Effective mass along ∇x from the ground state's density, in a simple cubic lattice with space group Pn3̄

In the infinite continuum, H = −∇² + (∇²√ρ)/√ρ has ground state √ρ, where

ρ = 1 + 0.1 C₁ − 0.4 C₂ + 0.1 C₃
C₁ = cos(x + y) − cos(x − y) + cyclic
C₂ = cos x cos y cos z
C₃ = cos(3x + y) − cos(3x − y) + cyclic

For small k along ∇x the lowest band is φ|k|². Bound φ = m/m*, which is also a mean-field condensate's superfluid fraction at this density. “+ cyclic” adds the two images, under x → y → z → x, of all the terms before it in its sum.

Bounds and percentage ranges are rounded outwards (lower limits down, upper ones up). Percentages come from the printed numbers.

For periodic u, the state √ρ exp(iκ(x + u)) has energy κ²J, where J = ⟨ρ|∇(x + u)|²⟩ is a mean over the cell. The best u is exact to order κ², so φ = min J. Subdividing the cell proves 0.23 ≤ ρ ≤ 1.53, so φ ≥ 0.23. By Cauchy–Schwarz, any conserved current also gives a lower bound. A uniform one gives φ ≥ 1/⟨1/ρ⟩ ≥ 0.89, and straight streamlines (Leggett) the mean of each line's harmonic mean, φ ≥ 0.92. At fixed x, ρ averages to 1, so no u(x) improves on φ ≤ 1.

Any u has a residual r = ∇·ρ∇(x + u), and correcting it would lower J by exactly ⟨r (−∇·ρ∇)⁻¹ r⟩. Replacing ρ there by its extremes puts the minimum between J − R/0.23 and J − R/1.53, where R = ⟨r (−∇²)⁻¹ r⟩. These 35 waves are needed, with −∇²f = tf:

wave | t | mean square
f₁ = cos x sin y | 2 | 1/4
f₂ = cos x sin z | 2 | 1/4
f₃ = sin x cos y cos z | 3 | 1/8
f₄ = cos 3x sin y | 10 | 1/4
f₅ = cos x sin 3z | 10 | 1/4
f₆ = sin 2x | 4 | 1/2
f₇ = sin 2y cos z | 5 | 1/4
f₈ = cos y sin 2z | 5 | 1/4
f₉ = sin 2x sin y sin z | 6 | 1/8
f₁₀ = cos x cos 2y sin z | 6 | 1/8
f₁₁ = cos x sin y cos 2z | 6 | 1/8
f₁₂ = sin 2x cos 2y | 8 | 1/4
f₁₃ = sin 2x cos 2z | 8 | 1/4
f₁₄ = cos 2x sin 2y cos z | 9 | 1/8
f₁₅ = cos 2x cos y sin 2z | 9 | 1/8
f₁₆ = sin x sin 2y sin 2z | 9 | 1/8
f₁₇ = cos 3x sin z | 10 | 1/4
f₁₈ = cos x sin 3y | 10 | 1/4
f₁₉ = sin 2x cos 2y cos 2z | 12 | 1/8
f₂₀ = cos 3x cos 2y sin z | 14 | 1/8
f₂₁ = sin 2x sin y sin 3z | 14 | 1/8
f₂₂ = cos x sin 3y cos 2z | 14 | 1/8
f₂₃ = sin 4x | 16 | 1/2
f₂₄ = cos y sin 4z | 17 | 1/4
f₂₅ = sin 4x sin y sin z | 18 | 1/8
f₂₆ = cos x cos 4y sin z | 18 | 1/8
f₂₇ = sin 4x cos 2y | 20 | 1/4
f₂₈ = sin 2x cos 4z | 20 | 1/4
f₂₉ = cos 4x sin 2y cos z | 21 | 1/8
f₃₀ = cos 2x cos y sin 4z | 21 | 1/8
f₃₁ = sin x sin 4y sin 2z | 21 | 1/8
f₃₂ = sin 4x sin y sin 3z | 26 | 1/8
f₃₃ = cos 3x cos 4y sin z | 26 | 1/8
f₃₄ = sin 6x | 36 | 1/2
f₃₅ = sin 6x cos 2y | 40 | 1/4

∇x·∇C₁ = −2 f₁ − 2 f₂, ∇x·∇C₂ = −f₃ and ∇x·∇C₃ = −6 f₄ − 2 f₅. So u = 0 has r = −0.2 f₁ − 0.2 f₂ + 0.4 f₃ − 0.6 f₄ − 0.2 f₅ and R = 0.2²×(1/4)/2 + 0.2²×(1/4)/2 + 0.4²×(1/8)/3 + 0.6²×(1/4)/10 + 0.2²×(1/4)/10 ≈ 0.026667, giving 0.884 ≤ φ ≤ 0.983, which gains nothing from below. Next vary u in f₁, f₂, f₃ and f₄.

−∇·(C₁∇f₁) = −f₂ − f₆ − 3 f₉ + 3 f₁₀ + 2 f₁₂
−∇·(C₂∇f₁) = (1/2) f₇ + f₁₄
−∇·(C₃∇f₁) = f₆ + f₁₀ − 3 f₂₁ − 2 f₂₃ + 5 f₂₆ + 3 f₂₇
−∇·(C₁∇f₂) = −f₁ − f₆ − 3 f₉ + 3 f₁₁ + 2 f₁₃
−∇·(C₂∇f₂) = (1/2) f₈ + f₁₅
−∇·(C₃∇f₂) = f₉ − f₁₈ + 3 f₂₂ − 5 f₂₅ + 3 f₂₈
−∇·(C₁∇f₃) = −(3/2) f₇ − (3/2) f₈ + (5/2) f₁₄ + (5/2) f₁₅ − (5/2) f₁₆
−∇·(C₂∇f₃) = (1/4) f₆ + (1/2) f₁₂ + (1/2) f₁₃ + (3/4) f₁₉
−∇·(C₃∇f₃) = (1/2) f₈ − (1/2) f₁₄ + (1/2) f₁₅ − (1/2) f₁₆ − (5/2) f₂₄ + (7/2) f₂₉ + (7/2) f₃₀ − (7/2) f₃₁
−∇·(C₁∇f₄) = 3 f₆ + 7 f₉ − 4 f₁₂ − 9 f₁₇ + 11 f₂₀ − 6 f₂₃ − 13 f₂₅ + 7 f₂₇
−∇·(C₂∇f₄) = 2 f₁₄ + (7/2) f₂₉
−∇·(C₃∇f₄) = −7 f₂₀ + 7 f₂₁ − 13 f₃₂ + 13 f₃₃ − 9 f₃₄ + 10 f₃₅

With coefficients c₁, c₂, c₃ and c₄, J = 1 + 0.1 c₁ + 0.1 c₂ − 0.1 c₃ + 0.3 c₄ + 0.5 c₁² − 0.05 c₁c₂ + 0.5 c₂² + 0.375 c₃² + 2.5 c₄². Near its minimum, u = −0.11 f₁ − 0.11 f₂ + 0.13 f₃ − 0.06 f₄ has J ≈ 0.97383 and
r = 0.009 f₁ + 0.009 f₂ + 0.01 f₃ − 0.2 f₅ + 0.02 f₆ − 0.0025 f₇ − 0.009 f₈ − 0.013 f₉ + 0.044 f₁₀ + 0.033 f₁₁ + 0.024 f₁₂ + 0.048 f₁₃ − 0.118 f₁₄ − 0.083 f₁₅ + 0.039 f₁₆ − 0.054 f₁₇ − 0.011 f₁₈ + 0.039 f₁₉ + 0.024 f₂₀ + 0.009 f₂₁ + 0.033 f₂₂ − 0.058 f₂₃ + 0.0325 f₂₄ − 0.133 f₂₅ + 0.055 f₂₆ + 0.075 f₂₇ + 0.033 f₂₈ − 0.1295 f₂₉ − 0.0455 f₃₀ + 0.0455 f₃₁ − 0.078 f₃₂ + 0.078 f₃₃ − 0.054 f₃₄ + 0.06 f₃₅.
Then R ≈ 0.00225 (its largest parts being 44% from f₅, 8.6% from f₁₄ and 5.5% from f₂₅), so 0.9640 ≤ φ ≤ 0.9724. The best u has the symmetry of ∇x·∇ρ, and all such waves up to a cutoff give:

symmetrized waves in u | J ≤ | φ ≥ | φ ≤ | width/(1 − φ) | time
18 with t ≤ 10 | 0.9722 | 0.9689 | 0.9717 | 9.7% | 0.6 ms
41 with t ≤ 18 | 0.9718 | 0.9697 | 0.9715 | 6.3% | 0.7 ms
92 with t ≤ 32 | 0.97137 | 0.97087 | 0.97129 | 1.5% | 1 ms
204 with t ≤ 53 | 0.971233 | 0.971190 | 0.971227 | 0.13% | 3 ms
366 with t ≤ 78 | 0.9712221 | 0.9712147 | 0.9712210 | 0.022% | 6 ms

So 1.0296317 ≤ m*/m ≤ 1.0296385. Second order in ρ − 1 gives 1 − 0.026667, which is provably too high, by 7.3% to 7.4% of 1 − φ.

Changing the modulation gives:

ρ | second order | certified φ
1 + 0.05 C₁ − 0.2 C₂ + 0.05 C₃ | 0.9933 | [0.9931, 0.9932]
1 − 0.05 C₁ + 0.2 C₂ − 0.05 C₃ | 0.9933 | [0.9933, 0.9934]
1 − 0.4 C₂ + 0.1 C₃ | 0.9833 | [0.9828, 0.9829]
1 + 0.1 C₁ + 0.1 C₃ | 0.9800 | [0.9786, 0.9788]
1 + 0.1 C₁ − 0.4 C₂ | 0.9833 | [0.9822, 0.9823]